From DQG towards DQG+T1+T2, one inequality at a time: BeCH, (3e, 5o)

The model geometry is linear, with these bond lengths in Å: Be–C 1.49; C–H 1.09. H is the Coulomb Hamiltonian of 3 electrons in the 5 natural orbitals of a ²A₂ CASSCF/cc-pVTZ solution, with 4 inner orbitals (4 a₁) kept full. This finite model is defined by its integrals in double precision, and its lower bounds say nothing about the continuum.

Orbitals (C2v labels; main atomic weights; outer means beyond the valence shells):
1 (a₁): σ on Be; Be 2s 69%, Be 2p 26%
2 (b₁), 3 (b₂): C 2pπ
4 (b₁), 5 (b₂): partly outer C pπ

The determinant Φ with occupations |12000⟩ and unpaired spins up lies at −52.8899 hartree. E is H's lowest doublet eigenvalue, in millihartree (mEh) from there, and −E will be called the correlation energy. Starting from the DQG lower bound, how much does each short violated inequality of type T1 or T2 buy?

Energy bounds are rounded outwards (lower ones down, upper ones up). The gaps and percentages that follow come from the printed numbers, and are rounded up where marked ≤.

⟨H⟩ is linear in the one- and two-electron density matrices (the moments), so its minimum under conditions that every state obeys is a lower bound, here certified in interval arithmetic. The minimizing moments are called the optimum. With annihilators a, occupations n = a†a and their total N, ⟨B†B⟩ ≥ 0 for any linear combination B of monomials aa (D), a†a† (Q) or a†a (G). For aaa (T1) or a†aa (T2), the three-electron terms cancel in ⟨B†B + BB†⟩ ≥ 0. With S_z = S = 1/2, the sum rules are ⟨X(N↑ − 2)⟩ = ⟨X(N↓ − 1)⟩ = ⟨XS₊⟩ = 0 for X = 1 or a†a.

Full CI (8 ²A₂ functions) gives a state Ψ with the leading weights |11100⟩ 0.995, |10011⟩ 0.0044 and occupations 1.000, 0.996, 0.996, 0.004, 0.004. By symmetry Φ has no weight in it, so the correlation energy here includes a change of configuration. Ψ proves E ≤ −71.4856 and is numerically exact, so a lower bound's gap to that is its own slack. DQG gives E ≥ −71.973, a gap of 0.68% of the correlation energy, and DQG+T1+T2 gives E ≥ −71.4857 (≤ 0.00014%, in 0.2 s). Each step below finds a few monomials that expose a violation in the last optimum, imposes the condition on all their combinations (a small block of its matrix), and minimizes again. Progress is given as a share of the way from DQG to DQG+T1+T2. Moments are uncertified, and those of the DQG optimum include the occupations 0.997, 0.997, 0.997, 0.005, 0.005.

Step 1. The optimum violates T2 on orbitals 1 [σ on Be], 2, 3 [C 2pπ] and 4, 5 [partly outer C pπ]. Take B₁ = a†₁↓a₅↑a₄↑ and B₂ = a†₁↓a₃↑a₂↑ (braces are anticommutators).
rounded mean of | Ψ | DQG
{B₁†, B₁} = (1−n₁↓)n₄↑n₅↑ + n₁↓(1−n₄↑)(1−n₅↑) = n₁↓ − n₁↓n₄↑ − n₁↓n₅↑ + n₄↑n₅↑ | 0.6637 | 0.6633
{B₂†, B₂} = (1−n₁↓)n₂↑n₃↑ + n₁↓(1−n₂↑)(1−n₃↑) | 0.0029 | 0.0009
{B₁†, B₂} = [(1−n₁↓) + n₁↓]a†₄↑a†₅↑a₃↑a₂↑ = a†₄↑a†₅↑a₃↑a₂↑ | 0.0439 | 0.0487
For B = B₁ − 9B₂, the last column gives ⟨B†B + BB†⟩ = 0.6633 + 81×0.0009 − 18×0.0487 = −0.1404, against 0.1084 in Ψ. Then E ≥ −71.861, up by 0.112, and 23% of the way.

Step 2. The optimum violates T2 on orbitals 2, 3 [C 2pπ] and 4, 5 [partly outer C pπ]. Take B₁ = a†₂↓a₅↓a₅↑ and B₂ = a†₄↑a₅↑a₃↑.
rounded mean of | Ψ | after step 1
{B₁†, B₁} = (1−n₂↓)n₅↑n₅↓ + n₂↓(1−n₅↑)(1−n₅↓) = n₂↓ − n₂↓n₅↑ − n₂↓n₅↓ + n₅↑n₅↓ | 0.1659 | 0.1683
{B₂†, B₂} = n₃↑(1−n₄↑)n₅↑ + (1−n₃↑)n₄↑(1−n₅↑) | 0.0008 | 0.0002
{B₁†, B₂} = [n₅↑ + (1−n₅↑)]a†₄↑a†₅↓a₃↑a₂↓ = a†₄↑a†₅↓a₃↑a₂↓ | 0.0110 | 0.0105
In the last column the cross term's size exceeds the Cauchy–Schwarz limit √(0.1683×0.0002) = 0.0058. For B = B₁ − 11B₂, ⟨B†B + BB†⟩ = 0.1683 + 121×0.0002 − 22×0.0105 = −0.0385, against 0.0207 in Ψ. Then E ≥ −71.762, up by 0.099, and 43% of the way.

Step 3. The optimum violates T2 on orbitals 1 [σ on Be], 3 [C 2pπ] and 4 [partly outer C pπ]. For B = a†₁↓a₄↑a₃↑, {B†, B} = (1−n₁↓)n₃↑n₄↑ + n₁↓(1−n₃↑)(1−n₄↑) = n₁↓ − n₁↓n₃↑ − n₁↓n₄↑ + n₃↑n₄↑ has the rounded mean 0.0000 in Ψ, but −0.0004 in that optimum. Then E ≥ −71.761, up by 0.001, and 44% of the way.

Step 4. The optimum violates T2 on orbitals 2, 3 [C 2pπ] and 4, 5 [partly outer C pπ]. Take B₁ = a†₂↓a₄↓a₄↑ and B₂ = a†₅↑a₄↑a₃↑.
rounded mean of | Ψ | after step 3
{B₁†, B₁} = (1−n₂↓)n₄↑n₄↓ + n₂↓(1−n₄↑)(1−n₄↓) = n₂↓ − n₂↓n₄↑ − n₂↓n₄↓ + n₄↑n₄↓ | 0.1660 | 0.1693
{B₂†, B₂} = n₃↑n₄↑(1−n₅↑) + (1−n₃↑)(1−n₄↑)n₅↑ | 0.0008 | 0.0003
{B₁†, B₂} = −[n₄↑ + (1−n₄↑)]a†₄↓a†₅↑a₃↑a₂↓ = −a†₄↓a†₅↑a₃↑a₂↓ | −0.0110 | −0.0120
In the last column the cross term's size exceeds the Cauchy–Schwarz limit √(0.1693×0.0003) = 0.0071. For B = B₁ + 10B₂, ⟨B†B + BB†⟩ = 0.1693 + 100×0.0003 − 20×0.0120 = −0.0407, against 0.0260 in Ψ. Then E ≥ −71.652, up by 0.109, and 66% of the way.

Step 5. The optimum violates T2 on orbitals 1 [σ on Be], 2 [C 2pπ] and 4, 5 [partly outer C pπ]. Take B₁ = a†₂↓a₅↑a₁↑ and B₂ = a†₄↓a₅↑a₁↑.
rounded mean of | Ψ | after step 4
{B₁†, B₁} = n₁↑(1−n₂↓)n₅↑ + (1−n₁↑)n₂↓(1−n₅↑) = n₂↓ − n₁↑n₂↓ + n₁↑n₅↑ − n₂↓n₅↑ | 0.00073 | 0.00058
{B₂†, B₂} = n₁↑(1−n₄↓)n₅↑ + (1−n₁↑)n₄↓(1−n₅↑) | 0.00004 | 0.00007
{B₁†, B₂} = −[n₁↑n₅↑ − (1−n₁↑)(1−n₅↑)]a†₄↓a₂↓ = (1 − n₁↑ − n₅↑)a†₄↓a₂↓ | 0.00017 | 0.00070
In the last column the cross term's size exceeds the Cauchy–Schwarz limit √(0.00058×0.00007) = 0.00020. For B = B₁ − B₂, ⟨B†B + BB†⟩ = 0.00058 + 0.00007 − 2×0.00070 = −0.00075, against 0.00043 in Ψ. Then E ≥ −71.646, up by 0.006, and 67% of the way.

Step 6. The optimum violates T2 on orbitals 1 [σ on Be], 2 [C 2pπ] and 4 [partly outer C pπ]. For B = a†₁↓a₄↑a₂↑, {B†, B} = (1−n₁↓)n₂↑n₄↑ + n₁↓(1−n₂↑)(1−n₄↑) = n₁↓ − n₁↓n₂↑ − n₁↓n₄↑ + n₂↑n₄↑ has the rounded mean 0.0000 in Ψ, but −0.0005 in that optimum. Then E ≥ −71.644, up by 0.002, and 68% of the way.

Step 7. The optimum violates T2 on orbitals 1 [σ on Be], 3 [C 2pπ] and 4, 5 [partly outer C pπ]. Take B₁ = a†₃↓a₄↑a₁↑ and B₂ = a†₅↓a₄↑a₁↑.
rounded mean of | Ψ | after step 6
{B₁†, B₁} = n₁↑(1−n₃↓)n₄↑ + (1−n₁↑)n₃↓(1−n₄↑) = n₃↓ − n₁↑n₃↓ + n₁↑n₄↑ − n₃↓n₄↑ | 0.00073 | 0.00082
{B₂†, B₂} = n₁↑n₄↑(1−n₅↓) + (1−n₁↑)(1−n₄↑)n₅↓ | 0.00004 | 0.00030
{B₁†, B₂} = −[n₁↑n₄↑ − (1−n₁↑)(1−n₄↑)]a†₅↓a₃↓ = (1 − n₁↑ − n₄↑)a†₅↓a₃↓ | −0.00017 | −0.00087
In the last column the cross term's size exceeds the Cauchy–Schwarz limit √(0.00082×0.00030) = 0.00050. For B = B₁ + B₂, ⟨B†B + BB†⟩ = 0.00082 + 0.00030 − 2×0.00087 = −0.00062, against 0.00043 in Ψ. Then E ≥ −71.639, up by 0.005, and 69% of the way.

Step 8. The optimum violates T2 on orbitals 1 [σ on Be], 2, 3 [C 2pπ] and 4, 5 [partly outer C pπ]. Take B₁ = a†₂↓a₃↑a₂↑, B₂ = a†₂↓a₅↑a₄↑ and B₃ = a†₁↓a₃↑a₁↑, with {B₂†, B₃} = 0.
rounded mean of | Ψ | after step 7
{B₁†, B₁} = n₂↑(1−n₂↓)n₃↑ + (1−n₂↑)n₂↓(1−n₃↑) = n₂↓ − n₂↑n₂↓ + n₂↑n₃↑ − n₂↓n₃↑ | 0.6637 | 0.6632
{B₂†, B₂} = (1−n₂↓)n₄↑n₅↑ + n₂↓(1−n₄↑)(1−n₅↑) | 0.1688 | 0.1696
{B₃†, B₃} = n₁↑(1−n₁↓)n₃↑ + (1−n₁↑)n₁↓(1−n₃↑) | 0.1689 | 0.1673
{B₁†, B₂} = [(1−n₂↓) + n₂↓]a†₂↑a†₃↑a₅↑a₄↑ = a†₂↑a†₃↑a₅↑a₄↑ | 0.0439 | 0.0455
{B₁†, B₃} = [n₃↑ + (1−n₃↑)]a†₁↓a†₂↑a₂↓a₁↑ = a†₁↓a†₂↑a₂↓a₁↑ | −0.3318 | −0.3308
For B = 3B₁ − B₂ + 6B₃, the last column gives ⟨B†B + BB†⟩ = 9×0.6632 + 0.1696 + 36×0.1673 − 6×0.0455 − 36×0.3308 = −0.0206, against 0.0143 in Ψ. Then E ≥ −71.634, up by 0.005, and 70% of the way.

Some later steps, taken in the same way:
step | type | the block's lowest eigenvalue | E ≥ | of the way | gap over −E
10 | T2 | −0.00029 | −71.619 | 73% | 0.19%
15 | T2 | −0.00014 | −71.542 | 88% | 0.079%
20 | T2 | −0.000041 | −71.495 | 98% | 0.013%
26 | T2 | −0.000004 | −71.486 | 99.9% | 0.00056%

At step 10, withdrawing the block of step 1, 2, 3, 4, 5, 6, 7 or 8 would cost under 0.001, 0.152, under 0.001, 0.091, 0.015, under 0.001, 0.011 or 0.002 mEh. After step 26 the search finds nothing more to add.